Ising model on the honeycomb lattice, with J₁, J₃ and Y

The infinite honeycomb lattice consists of the integer points (x, y) with x − y not divisible by 3, with metric R² = x² + xy + y². Each site has a spin σ = ±1, and H = Σ J σᵢσⱼ + Σ Y σᵢσⱼσₖσₗ, counting each pair once, with couplings labelled by symmetry class. Y acts on every image of the 4-site cluster (1,0), (2,0), (0,1), (0,2) (3 per site).

class | R² | example | pairs per site
1 | 1 | (1,0) to (0,1) | 3/2
3 | 4 | (−1,0) to (1,0) | 3/2

Bound the ground-state energy per site, E₀, for (J₁, J₃, Y) = (4, 1, 2), (3, −1, 1) and (−3, 1, 1).

With spatial averages C = ⟨σᵢσⱼ⟩ and U = ⟨σᵢσⱼσₖσₗ⟩, the energy per site is E = (3/2)J₁C₁ + (3/2)J₃C₃ + 3YU. An inequality that holds in every state of a small cluster can be averaged over all the cluster's symmetry images. That makes it a linear constraint on these moments in any configuration, periodic or not. Below, a, b, c, … are the values on a cluster's sites, in order, and brackets give the classes of their pairs. Each step adds a constraint that the last optimum violates, and minimizes E again. The steps were picked from a wider search, with the final certificate known.

For (4, 1, 2), E = 6C₁ + (3/2)C₃ + 6U. Term by term, E ≥ −27/2 at the moments (C₁, C₃, U) = (−1, −1, −1).
On the 4-site cluster a (1,0), b (2,0), c (0,1), d (0,2), add these lines, whose means follow the arrows:
  ab + cd → 2C₁
  abcd → U
Over 2⁴ states the least sum is −1, so L₁ = 1 + 2C₁ + U ≥ 0. It was −2 at the last optimum; now linear programming gives E ≥ −15/2 at (0, −1, −1).
On the sites of L₁, add:
  ac → C₁
  bd → C₃
  abcd → U
Over 2⁴ states the least sum is −1, so L₂ = 1 + C₁ + C₃ + U ≥ 0. It was −1; now E ≥ −6 at (0, 0, −1).
On the 5-site cluster a (1,0), b (2,0), c (0,1), d (2,1), e (0,2), add:
  bd + ce → 2C₁
  −(be + cd) → −2C₃
  4de − (ad + ae) − 2bc → 0, in a further class 2, with R² = 3
  5(abcd + abce) → 10U
Over 2⁵ states the least sum is −6, so L₃ = 3 + C₁ − C₃ + 5U ≥ 0. It was −2; now E ≥ −51/10 at (−1/5, −1/5, −3/5).
On the regular hexagon a (1,0), b (2,0), c (0,1), d (2,1), e (0,2), f (1,2), add:
  abcd + abce + abdf + acef + bdef + cdef → 6U
Over 2⁶ states the least sum is −2, so L₄ = 1 + 3U ≥ 0. It was −4/5; now E ≥ −9/2 at (−1/3, −1/3, −1/3).
The certificate is E + 9/2 = (9/4)L₁ + (3/2)L₂ + (3/4)L₄, in which no term is negative. From above, a search of periodic cells suggests σ = −1 only at (2,0), (0,1), with periods (3,0), (0,3) (6-site √3×√3 cell). Per cell 6 of 9 and 6 of 9 pairs are antiparallel, which matches the optimum, so E₀ = −9/2.
Relative to the ordering energy (a uniformly random configuration’s energy minus this one’s), 9/2, the gap went 200%, 67%, 33%, 13%, 0, and dropping one constraint reopens it to 67% (L₁), 22% (L₂) or 13% (L₄). For general couplings the multipliers are (3J₁ − 3J₃)/4 on L₁, 3J₃/2 on L₂ and (4Y − J₁ − J₃)/4 on L₄. Varying J₃ alone, the proof holds for 0 ≤ J₃ ≤ 4. Below 0 the structure is beaten by σ = −1 only where x + y ≡ 0 mod 2 (4-site cell), with moments (−1/3, 1, −1/3). Above 4 it is beaten by σ = −1 only where x − y ≡ 2 mod 3 (2-site cell), with moments (−1, −1, 1).

For (3, −1, 1), E = (9/2)C₁ − (3/2)C₃ + 3U. With L₁ to L₄, E ≥ −4 at (−1/3, 1, −1/3).
The certificate is E + 4 = (9/4)L₁ + (1/4)L₄ + (3/2)(1 − C₃). Take σ = −1 only where x + y ≡ 0 mod 2 (4-site cell). Per cell 4 of 6 and 0 of 6 pairs are antiparallel, which matches the optimum, so E₀ = −4.
Relative to the ordering energy, 4, dropping one constraint reopens the gap to 65% (L₁). Dropping just L₄ costs nothing. As C₁ = −1/3 + (1/2)L₁ − (1/6)L₄, any configuration within ε of E₀ has −1/3 − (2/3)ε ≤ C₁ ≤ −1/3 + (2/9)ε.

For (−3, 1, 1), E = −(9/2)C₁ + (3/2)C₃ + 3U. With L₁ to L₄, E ≥ −7 at (1, −1, −1/3).
On a (0,2), b (0,1), c (1,0), d (2,0) [ab, bc, cd in class 1; da in 3], one of a = b, b = c, c = d, d ≠ a must fail. Their failure rates obey 3(1 − C₁)/2 + (1 + C₃)/2 ≥ 1, or L₅ = 2 − 3C₁ + C₃ ≥ 0. It was −2; now E ≥ −4 at (1, 1, −1/3).
The certificate is E + 4 = L₄ + (3/2)L₅. Take σ = −1 only where x − y ≡ 1, 2 mod 6 (4-site cell). Per cell 2 of 6 and 6 of 6 pairs are antiparallel, and the moments are (1/3, −1, −1/3), so E₀ = −4.
Relative to the ordering energy, 4, the gap went 75%, 0, and dropping one constraint reopens it to 36% (L₄) or 75% (L₅). The simpler choice of σ = +1 everywhere has moments (1, 1, 1), so the certificate's nonzero term is L₄ = 4, and it lies 4 above the lower bound.

The searches whose results were kept took 0.1 s, with candidate clusters and inequalities already listed.